⁴²Sc in the d3/2–f7/2 shell model with pairing and quadrupole forces, spin 0

⁴²Sc is modelled as five protons and five neutrons outside an inert ³²S core, in the finite basis of the orbits 0d3/2 and 0f7/2 at ε = 0 and 2.9 MeV. They interact only through isovector pairing of time-reversed states, with G = 0.5 MeV (so that a J = 0 pair in one orbit gains (j + ½)G), and the force −0.07 MeV·(r₁r₂/b²)² P₂(cos θ₁₂) between distinct nucleons, for oscillator orbitals of length b. Bound E, the lowest of the 888 levels with spin I = 0 and either parity.

Bounds are rounded outwards (lower ones down, upper ones up). Gaps come from the printed numbers.

Diagonal elements of the interaction V, in MeV:
d3/2–d3/2, J = 0…3: −1.17, −0.03, 0.10, −0.03
d3/2–f7/2, J = 2…5: −0.16, 0.05, 0.14, −0.07 (T = 0) and −0.16, 0.05, 0.14, −0.07 (T = 1)
f7/2–f7/2, J = 0…7: −2.34, −0.27, −0.16, −0.02, 0.11, 0.18, 0.11, −0.16
Between J = 0 pairs in d3/2, f7/2, V ≈ [−1.17, −1.41; −1.41, −2.34].

Average over all determinants of protons (d3/2)⁴ (f7/2)¹, neutrons (d3/2)⁴ (f7/2)¹. Pair counts times means of the unrounded V, isospin 0 then 1, are 10·(−0.034) + 18·(−0.110) for d3/2–d3/2 and (9/16)·(−0.037) + (7/16)·(−0.023) for f7/2–f7/2, with a mean of 0 for the other 16 pairs. With Σε = 5.8, this centroid, taken without regard to spin, is 3.45.

H is the sum over 45 pairs of V + (ε₁ + ε₂)/9, whose lowest eigenvalues, with their (J, T), are at least −2.871 (0⁺, 1), −0.035 (1⁺, 0), −0.035 (3⁺, 0) and 0.005 (0⁺, 1). So E ≥ 45·(−2.871) ≥ −129.20. By Yang's bound one pair state holds at most 10·16/(2·24) = 10/3 pairs, so filling the multiplets gives E ≥ 10·(−2.871) + 10·(−0.035) + (70/3)·(−0.035) + (5/3)·0.005 ≥ −29.87.

Minimizing ⟨H⟩ over two-body density matrices that obey necessary conditions gives a lower bound. Coupled to good angular momentum, the matrix has 24 entries, with ⟨I²⟩ = 0. D, Q and G require ⟨O†O⟩ ≥ 0 for O = aa, a†a† and a†a, and T1 and T2 require ⟨O†O + OO†⟩ ≥ 0 for a†a†a† and a†a†a, in blocks labelled by the rank, parity and isospin of O. Where a row's optimum clearly violates a block not yet imposed, one is named.
conditions | blocks, largest size | E ≥ | gap | violated eigenvalue | time
D | 16, 2 | −73.59 | 1971% | G(1⁺, 0): −4.6 | 9 ms
DQ | 32, 2 | −73.14 | 1959% | G(1⁺, 0): −4.0 | 20 ms
DG | 40, 2 | −1.83 | 42% | Q(0⁺, 1): −0.020 | 20 ms
DQG | 56, 2 | −1.77 | 40% | T2(3/2⁺, 1/2): −0.11 | 30 ms
+T1 | 89, 7 | −1.56 | 35% | T2(9/2⁻, 1/2): −0.038 | 70 ms
+T2 | 128, 20 | −1.14 | 23% | – | 0.2 s
From above, diagonalization in the better parity sector (24,440 states, 1 s) gives −0.27. So −1.14 ≤ E ≤ −0.27 MeV, with the lower bound from the +T2 row, whose own certificate isn't printed. Gaps to that upper bound are shares of 3.72 MeV, the trial state's gain below the centroid.

In the trial state, the DQG certificate's squares make up its gap of 1.50 MeV (G 86%, Q 11%, D 3%). Of its 24 G blocks, these matter most. Listed, from unrounded values, are the lowest eigenvalue at the DQ optimum, the MeV lost if the block is dropped, its squares' value in the trial state, and the main transitions in its leading square.
block | eigenvalue | loss | value | transitions
(0⁺, 1) | −1.11 | 5.1 | 0.79 | 60% f7/2→f7/2, 40% d3/2→d3/2
(4⁻, 0) | −2.09 | 1.5 | 0.08 | 90% f7/2→d3/2, 10% d3/2→f7/2
(3⁻, 0) | −2.09 | 1.3 | 0.06 | 90% f7/2→d3/2, 10% d3/2→f7/2
(3⁺, 0) | −4.00 | 1.1 | 0.004 | 64% d3/2→d3/2, 36% f7/2→f7/2
(5⁻, 0) | −2.09 | 0.72 | 0.03 | 94% f7/2→d3/2, 6% d3/2→f7/2
(5⁺, 0) | −1.01 | 0.71 | 0.004 | 100% f7/2→f7/2
(2⁻, 0) | −2.09 | 0.71 | 0.01 | 97% f7/2→d3/2
(7⁺, 0) | −1.04 | 0.45 | 0.002 | 100% f7/2→f7/2

The orbits' occupations (uncertified), and the number of pairs in the fullest J = 0 isotriplet:
optimum | d3/2 | f7/2 | pairs
DQ | 4.00 | 6.00 | 29.36
DQG | 7.06 | 2.94 | 3.50
+T1 | 7.11 | 2.89 | 3.51
+T2 | 7.21 | 2.79 | 3.43
diagonalization | 7.39 | 2.61 | 3.26

With ⟨H⟩ ≤ −0.27 added, the last rung proves that the lowest state has, on average, 6.17 to 7.79 nucleons in d3/2 and 2.21 to 3.83 in f7/2. So d3/2 holds at least 0.21 fewer than the 8 of simple filling.